Three-index conditions on a few orbitals: singlet SeS at 3.5 Å, (12e, 8o)

The bond is stretched from 2.04 to 3.5 Å. H is the Coulomb Hamiltonian of 12 electrons in the 8 natural orbitals of a ¹A₁ CASSCF/def2-SVP solution, with 19 inner orbitals (10 a₁, 1 a₂, 4 b₁, 4 b₂) kept full. This finite model is defined by its integrals in double precision, and its lower bounds say nothing about the continuum.

Orbitals (C2v labels; main atomic weights):
1 (a₁): mainly s (σ); S 3s 51%, Se 4s 49%
2 (a₁): mainly s (σ); Se 4s 51%, S 3s 49%
3 (b₁): π; S 3p 50%, Se 4p 50%
4 (b₁): π*; Se 4p 50%, S 3p 50%
5 (a₁): σ; S 3p 50%, Se 4p 50%
6 (b₂): π; S 3p 50%, Se 4p 50%
7 (b₂): π*; Se 4p 50%, S 3p 50%
8 (a₁): σ*; Se 4p 50%, S 3p 50%

The determinant Φ with occupations |22222200⟩ lies at −2796.6347 hartree. E is H's lowest singlet eigenvalue, in millihartree (mEh) from there, and −E will be called the correlation energy. On which orbitals must T1 and T2′ be imposed to mend the DQG lower bound?

Energy bounds are rounded outwards (lower ones down, upper ones up). The gaps and percentages that follow come from the printed numbers.

⟨H⟩ is linear in the one- and two-electron density matrices (the moments), so its minimum under conditions that every state obeys is a lower bound, here certified in interval arithmetic. The minimizing moments are called the optimum. With annihilators a, occupations n = a†a and their total N, ⟨B†B⟩ ≥ 0 for any linear combination B of monomials aa (D), a†a† (Q) or a†a (G). For aaa (T1) or a†aa (T2), the three-electron terms cancel in ⟨B†B + BB†⟩ ≥ 0. T2′ is ⟨B†B + CC†⟩ ≥ 0, where C is of type a†aa and B adds single annihilators to it. The moments are spin-invariant, and obey the sum rules ⟨X(N − 12)⟩ = ⟨XS_z⟩ = 0 for X = 1 or a†a.

Full CI (104 ¹A₁ functions) gives a state Ψ with the leading weights |22222200⟩ 0.313, |22222020⟩ 0.249, |22221111⟩ 0.191, |22220202⟩ 0.122, |22220022⟩ 0.109, |22202220⟩ 0.0042 and occupations 2.000, 1.999, 1.988, 1.982, 1.340, 1.089, 0.935, 0.668. With such a weight, Φ may lie well above the Hartree–Fock determinant, which would make relative gaps look smaller. Another singlet lies only about 0.62 mEh higher, so an optimum may resemble a mixture of states more than Ψ. Ψ proves E ≤ −258.113 and is numerically exact, so a lower bound's gap to that is its own slack. DQG gives E ≥ −261.45 in 0.4 s, a gap of 3.337 mEh, or 1.3% of the correlation energy.

Restricted to k orbitals, T1 and T2′ are matrices with one row for each operator, or k(2k² − k + 1) spin-adapted rows. The DQG optimum, with (uncertified) occupations 2.000, 2.000, 1.702, 1.543, 1.431, 1.454, 1.220, 0.651, violates them by over 10⁻⁵ on 8 of the 28 pairs, 36 of the 56 triples and 62 of the 70 quadruples of orbitals. An eigenvalue is the least value of a condition's mean square over B with coefficients of norm 1. Each line below adds the conditions on one of the most violated sets to DQG, or on all sets of a size at once, as separate matrices.
orbitals | rows | lowest eigenvalue | E ≥ | DQG gap closed
{6,8} | 14 | −0.060 | −261.37 | 2.4%
{3,8} | 14 | −0.042 | −261.38 | 2.1%
{6,7,8} | 48 | −0.073 | −261.24 | 6.3%
{3,6,8} | 48 | −0.066 | −261.23 | 6.6%
{4,6,8} | 48 | −0.063 | −261.36 | 2.7%
{4,5,7,8} | 116 | −0.11 | −260.85 | 18%
{5,6,7,8} | 116 | −0.10 | −260.85 | 18%
{4,6,7,8} | 116 | −0.075 | −260.99 | 14%
{3,6,7,8} | 116 | −0.074 | −261.14 | 9.3%
all pairs | 392 | – | −261.24 | 6.3%
all triples | 2688 | – | −260.76 | 21%
all quadruples | 8120 | – | −260.40 | 31%

Now grow the best of those quadruples, 5 [σ], 6 [π], 7 [π*] and 8 [σ*], by adding each time the orbital that exposes the lowest eigenvalue. The DQG optimum violates T1 on the set. Take B₁ = a₈↑a₆↓a₅↑ and B₂ = a₈↓a₆↑a₅↑ (braces are anticommutators).
rounded mean of | Ψ | DQG
{B₁†, B₁} = n₅↑n₆↓n₈↑ + (1−n₅↑)(1−n₆↓)(1−n₈↑) = 1 − n₅↑ − n₆↓ − n₈↑ + n₅↑n₆↓ + n₅↑n₈↑ + n₆↓n₈↑ | 0.130 | 0.028
{B₂†, B₂} = n₅↑n₆↑n₈↓ + (1−n₅↑)(1−n₆↑)(1−n₈↓) | 0.030 | −0.008
{B₁†, B₂} = [n₅↑ + (1−n₅↑)]a†₆↓a†₈↑a₈↓a₆↑ = a†₆↓a†₈↑a₈↓a₆↑ | −0.060 | 0.039
The last column's −0.008 for B₂ is already impossible, and the cross term makes it worse. For B = B₁ − B₂, ⟨B†B + BB†⟩ = 0.028 − 0.008 − 2×0.039 = −0.058, against 0.280 in Ψ.
The DQG optimum violates T2′ on the set. For B = a†₇↓a₈↑a₅↓, {B†, B} = n₅↓(1−n₇↓)n₈↑ + (1−n₅↓)n₇↓(1−n₈↑) = n₇↓ − n₅↓n₇↓ + n₅↓n₈↑ − n₇↓n₈↑ has the mean 0.030 in Ψ, but −0.031 in that optimum. With 116 rows on {5,6,7,8} (0.6 s), E ≥ −260.85: 18% of the DQG gap is closed.

Adding orbital 1, 2, 3 or 4 would expose an eigenvalue of −0.0024, −0.0025, −0.065 or −0.093, so 4 [π*] is next. The previous optimum violates T1 on the enlarged set. Take B₁ = a₅↑a₄↓a₄↑ and B₂ = a₈↓a₈↑a₅↑.
rounded mean of | Ψ | optimum
{B₁†, B₁} = n₄↑n₄↓n₅↑ + (1−n₄↑)(1−n₄↓)(1−n₅↑) = 1 − n₄↑ − n₄↓ − n₅↑ + n₄↑n₄↓ + n₄↑n₅↑ + n₄↓n₅↑ | 0.663 | 0.454
{B₂†, B₂} = n₅↑n₈↑n₈↓ + (1−n₅↑)(1−n₈↑)(1−n₈↓) | 0.004 | 0.007
{B₁†, B₂} = [n₅↑ + (1−n₅↑)]a†₄↑a†₄↓a₈↓a₈↑ = a†₄↑a†₄↓a₈↓a₈↑ | −0.033 | −0.130
In the last column the cross term's size exceeds the Cauchy–Schwarz limit √(0.454×0.007) = 0.056. For B = B₁ + 3B₂, ⟨B†B + BB†⟩ = 0.454 + 9×0.007 − 6×0.130 = −0.263, against 0.501 in Ψ.
The previous optimum violates T2′ on the enlarged set. For B = a†₄↓a₈↑a₅↓, {B†, B} = (1−n₄↓)n₅↓n₈↑ + n₄↓(1−n₅↓)(1−n₈↑) = n₄↓ − n₄↓n₅↓ − n₄↓n₈↑ + n₅↓n₈↑ has the mean 0.035 in Ψ, but −0.035 in that optimum. With 230 rows on {4,5,6,7,8} (0.4 s), E ≥ −260.34: 33% of the DQG gap is closed.

Adding orbital 1, 2 or 3 would expose an eigenvalue of −0.0061, −0.0061 or −0.029, so 3 [π] is next. The previous optimum violates T2′ on the enlarged set. Take B₁ = a†₄↓a₈↓a₈↑, B₂ = a†₄↓a₅↓a₅↑ and B₃ = a†₃↓a₈↓a₅↑.
rounded mean of | Ψ | optimum
{B₁†, B₁} = (1−n₄↓)n₈↑n₈↓ + n₄↓(1−n₈↑)(1−n₈↓) = n₄↓ − n₄↓n₈↑ − n₄↓n₈↓ + n₈↑n₈↓ | 0.569 | 0.524
{B₂†, B₂} = (1−n₄↓)n₅↑n₅↓ + n₄↓(1−n₅↑)(1−n₅↓) | 0.238 | 0.317
{B₃†, B₃} = (1−n₃↓)n₅↑n₈↓ + n₃↓(1−n₅↑)(1−n₈↓) | 0.033 | 0.000
{B₁†, B₂} = [(1−n₄↓) + n₄↓]a†₈↑a†₈↓a₅↓a₅↑ = a†₈↑a†₈↓a₅↓a₅↑ | −0.364 | −0.356
{B₁†, B₃} = −[n₈↓ + (1−n₈↓)]a†₃↓a†₈↑a₅↑a₄↓ = −a†₃↓a†₈↑a₅↑a₄↓ | −0.001 | −0.004
{B₂†, B₃} = −[n₅↑ + (1−n₅↑)]a†₃↓a†₅↓a₈↓a₄↓ = −a†₃↓a†₅↓a₈↓a₄↓ | 0.001 | −0.024
For B = B₁ + B₂ + 4B₃, the last column gives ⟨B†B + BB†⟩ = 0.524 + 0.317 + 16×0.000 − 2×0.356 − 8×0.004 − 8×0.024 = −0.095, against 0.607 in Ψ. With 402 rows on {3,4,5,6,7,8} (0.7 s), E ≥ −259.490: 59% of the DQG gap is closed.

Adding orbital 1 or 2 would expose an eigenvalue of −0.00075 or −0.0020, so 2 [mainly s (σ)] is next. The previous optimum violates T2′ on the enlarged set. Take B₁ = a†₂↓a₈↑a₅↑ and B₂ = a†₂↓a₅↑a₂↑.
rounded mean of | Ψ | optimum
{B₁†, B₁} = (1−n₂↓)n₅↑n₈↑ + n₂↓(1−n₅↑)(1−n₈↑) = n₂↓ − n₂↓n₅↑ − n₂↓n₈↑ + n₅↑n₈↑ | 0.06479 | 0.03328
{B₂†, B₂} = n₂↑(1−n₂↓)n₅↑ + (1−n₂↑)n₂↓(1−n₅↑) | 0.00006 | 0.00002
{B₁†, B₂} = −[(1−n₂↓)n₅↑ − n₂↓(1−n₅↑)]a†₈↑a₂↑ = (n₂↓ − n₅↑)a†₈↑a₂↑ | 0.00109 | 0.00178
In the last column the cross term's size exceeds the Cauchy–Schwarz limit √(0.03328×0.00002) = 0.00082. For B = B₁ − 12B₂, ⟨B†B + BB†⟩ = 0.03328 + 144×0.00002 − 24×0.00178 = −0.00656, against 0.04727 in Ψ. With 644 rows on {2,3,4,5,6,7,8} (1.7 s), E ≥ −259.309: 64% of the DQG gap is closed.

Orbital 1 [mainly s (σ)] comes last. With 968 rows on {1,2,3,4,5,6,7,8} (2.7 s), E ≥ −259.073: 71% of the DQG gap is closed, and 0.960 mEh (0.37% of the correlation energy) is left.

Leaving one orbital out loses part of the full gain, from DQG to T1 and T2′ on all orbitals:
orbital | occupation in Ψ | E ≥ | share of the full gain lost
1 [mainly s (σ)] | 2.000 | −259.309 | 9.9%
2 [mainly s (σ)] | 1.999 | −259.414 | 14%
3 [π] | 1.988 | −260.17 | 46%
4 [π*] | 1.982 | −260.32 | 52%
5 [σ] | 1.340 | −260.62 | 65%
6 [π] | 1.089 | −260.54 | 62%
7 [π*] | 0.935 | −260.58 | 63%
8 [σ*] | 0.668 | −260.57 | 63%

So 6 of the 8 orbitals, with 42% of the rows, bring 82% of what all 8 gain.